Where Temple's bound loses for ¹A₁, ³A₁ and ³B₂ in BH₃⁶⁺ (triangle with a tail, R = 1.25 bohr)

Two electrons move in the continuum around fixed nuclei: H(1), H(2) and H(3) form an equilateral triangle of side R, and B is a distance R beyond H(3), on the line from the triangle's centre, where R = 1.25. In atomic units Ĥ = h₁ + h₂ + 1/r₁₂, with h = −∇²/2 − 1/r_H(1) − 1/r_H(2) − 1/r_H(3) − 5/r_B. Energies omit the nuclear repulsion, 3·1/1.25 + 5/1.25 + 2·5/2.415 ≈ 10.541. The point group is C2v, with H(1) at (0, 0.63, −1.59), H(2) at (0, −0.63, −1.59), H(3) at (0, 0, −0.51) and B at (0, 0, 0.74). In each of the sectors ¹A₁ (totally symmetric), ³A₁ and ³B₂ (transforming like y), the levels are E₀ ≤ E₁ ≤ …, with each multiplet counted once. How is a trial function's residual spread over kinetic energy, and what does weighting it gain?

Bounds are rounded outwards (lower ones and ρ down, upper ones up), and gaps and percentages come from the printed numbers. Gaps, w and w·m are rounded up, and shares of ‖r‖² down.

Certified lower bounds on the levels of h include −14.163 (1a₁), −5.651 (2a₁), −4.676 (1b₂), −4.335 (3a₁), −4.080 (4a₁), −3.292 (2b₂) and −2.430 (3b₂). Their sums bound the levels of Ĥ, as the repulsion is positive. Bazley's projection, 1/r₁₂ ≥ (Q r₁₂ Q)⁻¹ with Q spanned by the pairs of 35 orbitals, restores part of it:

sector | some low configurations without repulsion | Bazley's E₀ ≥ | Bazley's E₁ ≥
¹A₁ | (1a₁)² −28.326, 1a₁ 2a₁ −19.814, 1a₁ 3a₁ −18.498 | −25.645 | −18.876
³A₁ | 1a₁ 2a₁ −19.814, 1a₁ 3a₁ −18.498, 1a₁ 4a₁ −18.243 | −18.940 | −17.610
³B₂ | 1a₁ 1b₂ −18.839, 1a₁ 2b₂ −17.455, 1a₁ 3b₂ −16.593 | −17.801 | −16.895

For a normalized ψ of K symmetrized correlated Gaussians, λ = ⟨Ĥ⟩ is an upper bound and r = (Ĥ − λ)ψ is the residual. If λ < ρ ≤ E₁, then (Ĥ − E₀)(Ĥ − ρ) ≥ 0, which gives Temple's E₀ ≥ λ − ‖r‖²/(ρ − λ). Even with half its kinetic energy, h is certified to stay above −30. So with T the electrons' kinetic energy and any s > 0, Ĥ + c ≥ (T + s)/2 for c = 60 + s/2. Dividing the product by Ĥ + c discounts the residual's short wavelengths, and gives the weighted bound E₀ ≥ λ − μ(ρ + c)/(ρ − λ) for a certified μ ≥ 2⟨r|(T + s)⁻¹|r⟩. Both norms are rounded up far enough to cover the rounding of λ.

Both norms come from m(t) = ⟨r|exp(−tT)|r⟩, in which kinetic energies above about 1/t are damped: ‖r‖² = m(0), and μ must be at least 2∫exp(−st)m(t)dt over t > 0. That integrand is convex, so trapezoids overestimate it, and any μ ≥ Σ w·m will do. The weight w is exp(−st) times the lengths of the intervals beside t, with 2/s for the unbounded one. Each sector's first table has m for several bases, and that sum for the largest, all rounded up. Its second compares some smaller bases' gaps with their error, estimated by the height δ of their λ above the best one.

¹A₁ has ρ = −18.876, s = 20 and c = 70:

t | m, K = 8 | m, K = 32 | m, K = 128 | w | w·m
0 | 97.8 | 15.1 | 2.75 | 5.00×10⁻⁸ | 1.38×10⁻⁷
5×10⁻⁸ | not computed | not computed | 0.524 | 2.00×10⁻⁷ | 1.05×10⁻⁷
2×10⁻⁷ | not computed | not computed | 0.0988 | 9.50×10⁻⁷ | 9.39×10⁻⁸
1×10⁻⁶ | not computed | 4.14 | 0.0112 | 4.80×10⁻⁶ | 5.38×10⁻⁸
5×10⁻⁶ | not computed | 1.04 | 0.00324 | 1.90×10⁻⁵ | 6.16×10⁻⁸
2×10⁻⁵ | 44.3 | 0.334 | 0.00118 | 9.50×10⁻⁵ | 1.13×10⁻⁷
0.0001 | 15.2 | 0.0897 | 0.000397 | 0.000480 | 1.91×10⁻⁷
0.0005 | 3.23 | 0.0230 | 0.000133 | 0.00189 | 2.52×10⁻⁷
0.002 | 0.860 | 0.00633 | 4.36×10⁻⁵ | 0.00913 | 3.99×10⁻⁷
0.01 | 0.131 | 0.00131 | 6.56×10⁻⁶ | 0.0393 | 2.58×10⁻⁷
0.05 | 0.0221 | 0.000180 | 6.63×10⁻⁷ | 0.0516 | 3.43×10⁻⁸

The sum is at most 1.70×10⁻⁶. With μ = 1.71×10⁻⁶ and λ = −25.2979120 the gap is 1.71×10⁻⁶·51.124/6.4219120 ≤ 0.0000137, against Temple's 2.75/6.4219120 ≤ 0.429. So E₀ ∈ [−25.2979257, −25.2979120].

K | λ | δ | ‖r‖² | μ | Temple gap/δ | weighted gap/δ
2 | −24.769 | 0.529 | 299 | 1.10 | 96 | 18
4 | −25.178 | 0.120 | 187 | 0.261 | 247 | 18
8 | −25.283 | 0.0149 | 97.8 | 0.0339 | 1024 | 18
16 | −25.2964 | 0.00151 | 32.8 | 0.00331 | 3383 | 17
32 | −25.29779 | 0.000122 | 15.1 | 0.000293 | 19274 | 19

³A₁ has ρ = −17.61, s = 20 and c = 70:

t | m, K = 16 | m, K = 64 | m, K = 256 | w | w·m
0 | 54.1 | 8.32 | 2.61 | 2.00×10⁻⁷ | 5.22×10⁻⁷
2×10⁻⁷ | not computed | not computed | 0.312 | 1.00×10⁻⁶ | 3.12×10⁻⁷
1×10⁻⁶ | not computed | not computed | 0.0476 | 4.80×10⁻⁶ | 2.29×10⁻⁷
5×10⁻⁶ | not computed | 0.929 | 0.0141 | 1.90×10⁻⁵ | 2.68×10⁻⁷
2×10⁻⁵ | 23.4 | 0.488 | 0.00475 | 9.50×10⁻⁵ | 4.52×10⁻⁷
0.0001 | 8.17 | 0.165 | 0.00149 | 0.000480 | 7.16×10⁻⁷
0.0005 | 2.52 | 0.0452 | 0.000534 | 0.00189 | 1.01×10⁻⁶
0.002 | 0.960 | 0.0131 | 0.000209 | 0.00913 | 1.91×10⁻⁶
0.01 | 0.225 | 0.00248 | 5.46×10⁻⁵ | 0.0393 | 2.15×10⁻⁶
0.05 | 0.0372 | 0.000388 | 7.83×10⁻⁶ | 0.0516 | 4.05×10⁻⁷

The sum is at most 7.98×10⁻⁶. With μ = 7.98×10⁻⁶ and λ = −18.893901 the gap is 7.98×10⁻⁶·52.39/1.283901 ≤ 0.000326, against Temple's 2.61/1.283901 ≤ 2.04. So E₀ ∈ [−18.894227, −18.893901].

K | λ | δ | ‖r‖² | μ | Temple gap/δ | weighted gap/δ
2 | −18.378 | 0.516 | 185 | 0.807 | 467 | 107
4 | −18.709 | 0.185 | 87.0 | 0.116 | 428 | 30
8 | −18.821 | 0.0729 | 84.3 | 0.0926 | 955 | 55
16 | −18.875 | 0.0189 | 54.1 | 0.0316 | 2263 | 69

³B₂ has ρ = −16.895, s = 20 and c = 70:

t | m, K = 16 | m, K = 64 | m, K = 256 | w | w·m
0 | 35.0 | 6.79 | 2.52 | 2.00×10⁻⁷ | 5.04×10⁻⁷
2×10⁻⁷ | not computed | not computed | 0.350 | 1.00×10⁻⁶ | 3.50×10⁻⁷
1×10⁻⁶ | not computed | not computed | 0.0745 | 4.80×10⁻⁶ | 3.58×10⁻⁷
5×10⁻⁶ | not computed | 0.563 | 0.0209 | 1.90×10⁻⁵ | 3.98×10⁻⁷
2×10⁻⁵ | 9.56 | 0.227 | 0.00759 | 9.50×10⁻⁵ | 7.22×10⁻⁷
0.0001 | 2.81 | 0.0662 | 0.00233 | 0.000480 | 1.12×10⁻⁶
0.0005 | 0.857 | 0.0192 | 0.000794 | 0.00189 | 1.51×10⁻⁶
0.002 | 0.288 | 0.00656 | 0.000284 | 0.00913 | 2.60×10⁻⁶
0.01 | 0.0754 | 0.00141 | 6.14×10⁻⁵ | 0.0393 | 2.42×10⁻⁶
0.05 | 0.0164 | 0.000218 | 9.32×10⁻⁶ | 0.0516 | 4.81×10⁻⁷

The sum is at most 1.05×10⁻⁵. With μ = 1.05×10⁻⁵ and λ = −17.747165 the gap is 1.05×10⁻⁵·53.105/0.852165 ≤ 0.000655, against Temple's 2.52/0.852165 ≤ 2.96. So E₀ ∈ [−17.747820, −17.747165].

K | λ | δ | ‖r‖² | μ | Temple gap/δ | weighted gap/δ
2 | −17.199 | 0.548 | 176 | 0.797 | 1056 | 254
4 | −17.590 | 0.157 | 128 | 0.233 | 1173 | 113
8 | −17.707 | 0.0402 | 72.0 | 0.0438 | 2206 | 71

At most 2.72 m(t) of ‖r‖² can lie at kinetic energies T < 1/t, so the rest lies higher. That share is shown for the largest basis, using a lower bound on its ‖r‖². The table also gives the factors by which the error and the two norms fall as K grows, and the enclosure's width relative to the ionization energy (the ion's ground energy, from a separate trial function, less this level's upper bound: −14.132 + 25.297 = 11.165 for ¹A₁, −14.132 + 18.893 = 4.761 for ³A₁, −14.132 + 17.747 = 3.615 for ³B₂).

sector | share of ‖r‖² | K | δ falls by | μ by | ‖r‖² by | width | seconds for the largest basis
¹A₁ | 1 − 2.72·0.0988/2.74 ≥ 90% at T > 5000000 | 8 → 32 | 122 | 116 | 6.5 | 0.00012% | 17
³A₁ | 1 − 2.72·0.0476/2.60 ≥ 95% at T > 1000000 | 4 → 16 | 9.8 | 3.7 | 1.6 | 0.0068% | 58
³B₂ | 1 − 2.72·0.0745/2.50 ≥ 91% at T > 1000000 | 2 → 8 | 14 | 18 | 2.4 | 0.018% | 63